A two-dimensional exciton moving across a magnetic field

An electron and a hole with mass ratio m_h/m_e = 7 have pseudomomentum K = 0.5 across a field B = 2, which puts their guiding centres K/B = 0.25 apart. In units with reduced mass and Coulomb coupling 1, their relative motion has H = ½(p + A)² + (7/32)(x − 0.25)² + (7/32)y² − 1/r, with A = (−0.75y, 0.75x). Enclose E, the lowest level, in the 2D continuum.

Bounds, including intermediate ones, are rounded outwards (lower ones down, upper ones up). Gaps and percentages come from the printed numbers.

Expanded, H = H₀ − 1/r with H₀ = ½p² + ½r² − (7/64)x + 0.75L_z + 7/512. Its normal modes have Ω⁴ − 3.125Ω² + 49/256 = 0, or Ω = 0.25 and 1.75. So its spectrum starts at E₀ = 1.

By the diamagnetic inequality, 0.485(p + A)² − 1/r ≥ −2/0.97. The rest of H is at least 0.116, so E ≥ −1.946. Giving 0.205p² to the attraction puts its level n = 1/2 at −2/0.41. Then H₀ − 0.205p² has Ω⁴ − 2.305Ω² + 0.00075625 = 0, or Ω = 0.01811 and 1.518; and a classical minimum of −0.1147, so it's at least 0.653. Together, E ≥ −4.226. From above, the trial function e^(−λr) with n, m = 1/2, 0 has ⟨H⟩ = 0.5λ² − 2λ + 7/512 + 0.75/λ², and λ = 2.2 gives E ≤ −1.811.

To prove E ≥ ε, show that H − ε has no negative eigenvalue. For a share t of the kinetic energy, write H − ε = [t(p² + λ²)/2 − 1/r] + W. The bracket is diagonal in the Sturmians, which are Coulomb functions with the common exponent λ and ⟨1/r⟩ = 1. Its entries are tλn − 1, with n = radial nodes + |m| + ½, so only the first few are negative. If W ≥ 0, then W ≥ WP(PWP)⁻¹PW for any projector P (Aronszajn), and with P on a few Sturmians that leaves a finite matrix. For one function φ, with w = ⟨s, Wφ⟩ on each Sturmian s, the determinant changes sign, so that one negative eigenvalue is lifted, if ⟨φ, Wφ⟩ + Σw²/(tλn − 1) < 0. Sturmians left out of a table have w = 0.

Take t = 0.43, λ = 2.2 and ε = −1.86. Then H₀ − 0.215p² has Ω⁴ − 2.265Ω² + 5.625e-5 = 0, or Ω = 0.00498344 and 1.50498; and a classical minimum of −0.440918, so it's at least 0.31406. That is at least ε + tλ²/2 = −0.8194, so W ≥ 0. For the single Sturmian φ with n, m = 1/2, 0, which L_z annihilates,
  Wφ = [0.627/r − 0.546328125 + ½r² − (7/64)x]φ.
The table has each operator's element between s and φ at λ = 1. By scaling, w is their sum with the weights −0.546328125/2.2 ≈ −0.24833, 0.5/2.2³ ≈ 0.046957 and −0.109375/2.2² ≈ −0.022598, plus 0.627 for s = φ.
s (n, m) | overlap | r² | x | w | tλn − 1 | w²/(tλn − 1)
1/2, 0 | 1/2 | 3/4 | 0 | 0.5381 | −0.527 | −0.5494
3/2, 0 | −1/2 | −9/4 | 0 | 0.01851 | 0.419 | 8.2e-4
3/2, 1 | 0 | 0 | 3√2/8 | −0.01198 | 0.419 | 3.4e-4
3/2, −1 | 0 | 0 | 3√2/8 | −0.01198 | 0.419 | 3.4e-4
5/2, 0 | 0 | 9/4 | 0 | 0.1057 | 1.365 | 0.008185
5/2, 1 | 0 | 0 | −√6/8 | 0.006919 | 1.365 | 3.5e-5
5/2, −1 | 0 | 0 | −√6/8 | 0.006919 | 1.365 | 3.5e-5
7/2, 0 | 0 | −3/4 | 0 | −0.03522 | 2.311 | 5.4e-4
The last column and ⟨φ, Wφ⟩ = 0.5381 add up to −0.0010 < 0. That lifts the bracket's only negative entry, so E ≥ −1.86.

A mixture φ = Σ c·s does better, at t = 0.43, λ = 3 and ε = −1.84. Then H₀ − 0.215p² has Ω⁴ − 2.265Ω² + 5.625e-5 = 0, or Ω = 0.00498344 and 1.50498; and a classical minimum of −0.440918, so it's at least 0.31406. That covers ε + tλ²/2 = 0.095. With ⟨X⟩ for ⟨s, Xφ⟩ at λ = 3,
  w = ⟨s, Wφ⟩ = 1.71·n·c − 2.646328125⟨1⟩ + 0.5⟨r²⟩ − 0.109375⟨x⟩, as L_z annihilates φ.
s (n, m) | c | ⟨1⟩ | ⟨r²⟩ | ⟨x⟩ | w | tλn − 1 | w²/(tλn − 1)
1/2, 0 | 6 | 1.167 | 0.2500 | 0 | 2.167 | −0.355 | −13.23
3/2, 0 | −1 | −1.500 | −0.8611 | 0 | 0.9739 | 0.935 | 1.014
3/2, 1 | 0 | 0 | 0 | 0.5303 | −0.05800 | 0.935 | 0.0036
3/2, −1 | 0 | 0 | 0 | 0.5303 | −0.05800 | 0.935 | 0.0036
5/2, 0 | 0 | 0.3333 | 1.083 | 0 | −0.3405 | 2.225 | 0.052
5/2, 1 | 0 | 0 | 0 | −0.4423 | 0.04838 | 2.225 | 0.0011
5/2, −1 | 0 | 0 | 0 | −0.4423 | 0.04838 | 2.225 | 0.0011
7/2, 0 | 0 | 0 | −0.5833 | 0 | −0.2917 | 3.515 | 0.024
7/2, 1 | 0 | 0 | 0 | 0.09623 | −0.01053 | 3.515 | 3.2e-5
7/2, −1 | 0 | 0 | 0 | 0.09623 | −0.01053 | 3.515 | 3.2e-5
9/2, 0 | 0 | 0 | 0.1111 | 0 | 0.05555 | 4.805 | 6.4e-4
Here Σ cw = 12.03 and the last column sums to −12.13. Their total is negative, so E ≥ −1.84.

Now P takes all Sturmians with n ≤ N. The upper bound is Rayleigh–Ritz's in the same shells, with its own λ, and both are checked in interval arithmetic.
N | functions | λ | t | lower | upper | gap/binding | seconds, given λ
1/2 | 1 | 2.2 | 0.43 | −1.857 | −1.811 | 0.016 | 0.02
3/2 | 4 | 2.8 | 0.43 | −1.8257 | −1.8215 | 0.0015 | 0.02
5/2 | 9 | 2.5 | 0.43 | −1.8249 | −1.82257 | 8.3e-4 | 0.02
9/2 | 25 | 2.5 | 0.43 | −1.823170 | −1.823135 | 1.2e-5 | 0.02
13/2 | 49 | 2.5 | 0.43 | −1.8231482 | −1.8231470 | 4.3e-7 | 0.02
The binding energy obeys 2.8231470 ≤ E₀ − E ≤ 2.8231482, and relative gaps use its lower end. The earlier lower bounds fall short of the best upper one by 4.4% (diamagnetic inequality), 85% (shared kinetic energy), 1.3% (one-function projection) and 0.60% (mixture).

Perturbation theory from −2 adds 103/512 at first order, and −0.03882 (|m| = 0) and −9.813e-4 (|m| = 1) at second order. Its total, −1.8386, is below the best lower bound by 0.55% of the binding energy.

Keeping only the lowest angular momenta, at N = 9/2 and the same λ, with t searched afresh:
max abs(m) | its weight in ψ at N = 13/2 (uncertified) | lower | upper
0 | 0.99976 | −1.8246 | −1.82252
1 | 2.3e-4 | −1.823170 | −1.823135
2 | 9.1e-8 | −1.823170 | −1.823135
3 | 6.2e-11 | −1.823170 | −1.823135

The best Ritz function's moments (uncertified), with the first trial's in brackets, are ⟨1/r⟩ ≈ 4.26 (4.40), ⟨x²⟩ ≈ 0.148 (0.155), ⟨y²⟩ ≈ 0.148 (0.155), ⟨x⟩ ≈ 0.0112 (0) and ⟨L_z⟩ ≈ −1.13e-4 (0).

Varying m_h/m_e, which leaves E₀ the same:
m_h/m_e | binding at least | at most
1.25 | 2.8082 | 2.8083
2 | 2.8108 | 2.8109
5 | 2.8198 | 2.8199
7 | 2.8231 | 2.8232

The lowest level of H + gx is concave in g, and its slope is the mean ⟨x⟩. So the chords between lower bounds at ±g and E ≤ −1.8231470 enclose that mean.
g | lower at g | lower at −g | mean ≥ | ≤
0.03 | −1.8228585 | −1.8235303 | 0.0096 | 0.0128
0.003 | −1.8231151 | −1.8231823 | 0.0106 | 0.0118
0.0003 | −1.8231449 | −1.8231516 | 0.0070 | 0.0154
The exciton's velocity is dE/dK = 7/32·(0.25 − ⟨x⟩), so 0.05210 ≤ dE/dK ≤ 0.05237, against 7/128 without the field.